Random pinning in a harmonic body-centred cubic lattice: the zero-point energy

Atoms of mass 1 on the infinite body-centred cubic lattice have one displacement x each. A site has 8 neighbours. A bond costs ½K(x_i − x_j)², with K = 1, and each site has a tether 2x². Independently, with probability 1/3, each tether has its stiffness multiplied by 9.
Bound the quantum ground-state energy per atom, e, with ħ = 1.

Bounds and ranges, including those in percent, are rounded outwards (lower ends down, upper ends up). Gaps and other percentages come from the printed bounds.

Let ξ = 1 or 9 be the factor on a tether's stiffness, so that ξ_k = ⟨ξᵏ⟩ = 11/3, 83/3, 731/3, 6563/3. With D the force-constant matrix in mass-weighted coordinates, e = ½ tr √D per atom. This is 1.719198 to 1.719199 if every ξ = 1, and 3.314904 to 3.314905 if every ξ = 9. It is jointly concave in the ξ's and, as a trace norm, jointly convex in their square roots. By Jensen's inequality, the uniform crystal with ξ = 11/3 gives e ≤ 2.376, and that with ξ = 25/9 = ⟨√ξ⟩² gives e ≥ 2.179. Raising one ξ lowers D^(−1/2), and with it the slope of e in any other, so e is also concave in the probability. Two pure domains thus give e ≥ 2/3 × 1.719198 + 1/3 × 3.314904 ≥ 2.251.

At most μ₀ = 1 mode per atom can have ω > 0. The moments μ_k = tr Dᵏ per atom are sums over closed walks on the atoms. Staying has the weight (8 + 4ξ)/m, and stepping along a bond −K/m. Using one tether j times brings a factor ξ_j:
μ₁ = 8 + 4ξ₁ = 68/3
μ₂ = 72 + 64ξ₁ + 16ξ₂ = 2248/3
μ₃ = 704 + 864ξ₁ + 384ξ₂ + 64ξ₃ = 90272/3
μ₄ = 7384 + 11264ξ₁ + 6656ξ₂ + 256ξ₁² + 2048ξ₃ + 256ξ₄ = 11658136/9

Now 2e sums ω over the modes, and μ_k sums ω²ᵏ. By Hölder's inequality, e ≤ ½√(μ₀μ₁) ≤ 2.3805 and e ≥ ½√(μ₁³/μ₂) ≥ 1.9711. Polynomials that are nonnegative for ω ≥ 0 and have no odd power beyond ω, summed over the modes, do better:
(ω − 4)²(ω − 7)²(ω² + 22ω + 149) = ω⁶ − 158ω⁴ + 13605ω² − 74536ω + 116816 ≥ 0, so 149072e ≤ 116816μ₀ + 13605μ₁ − 158μ₂ + μ₃, or e ≤ 2.2600.
ω(ω − 4)²(ω − 7)²(149ω³ + 3278ω² + 25589ω + 74536) = 149ω⁸ − 20154ω⁶ + 987029ω⁴ − 25852400ω² + 58436224ω ≥ 0, so 116872448e ≥ 25852400μ₁ − 987029μ₂ + 20154μ₃ − 149μ₄, or e ≥ 2.2230.

Such polynomials with n double roots need the moments up to μ_2n, and the best roots are Gauss nodes. The moments are exact, from an expansion in the fluctuations of ξ with the listed number of terms.
n | μ_2n/μ_(2n−1) | terms | e ≥ | e ≤ | gap/upper bound | seconds from n − 1 to n
2 | 43.0 | 52 | 2.2427 | 2.2546 | 0.53% | 0.002
3 | 44.4 | 232 | 2.2492 | 2.2529 | 0.16% | 0.004
4 | 44.6 | 1004 | 2.25220 | 2.25253 | 0.015% | 0.009
5 | 44.7 | 4260 | 2.252397 | 2.252495 | 0.0044% | 0.03
6 | 44.8 | 17786 | 2.252480 | 2.252491 | 0.00049% | 0.1
7 | 45.0 | 73460 | 2.252487 | 2.252490 | 0.00013% | 0.7
In all, 2.252487 ≤ e ≤ 2.252490.

The random mixture lies 0.061% to 0.062% above two pure domains. At other probabilities, with n = 8:
probability | μ₁ | μ₂ | e ≥ | e ≤ | excess over domains
0.1 | 15.2 | 331.2 | 1.879348 | 1.879349 | 0.030% to 0.031%
0.25 | 20 | 600 | 2.119308 | 2.119310 | 0.055% to 0.056%
0.5 | 28 | 1048 | 2.518585 | 2.518586 | 0.060% to 0.061%
0.75 | 36 | 1496 | 2.917100 | 2.917101 | 0.038% to 0.039%
0.9 | 40.8 | 1764.8 | 3.155865 | 3.155866 | 0.016% to 0.017%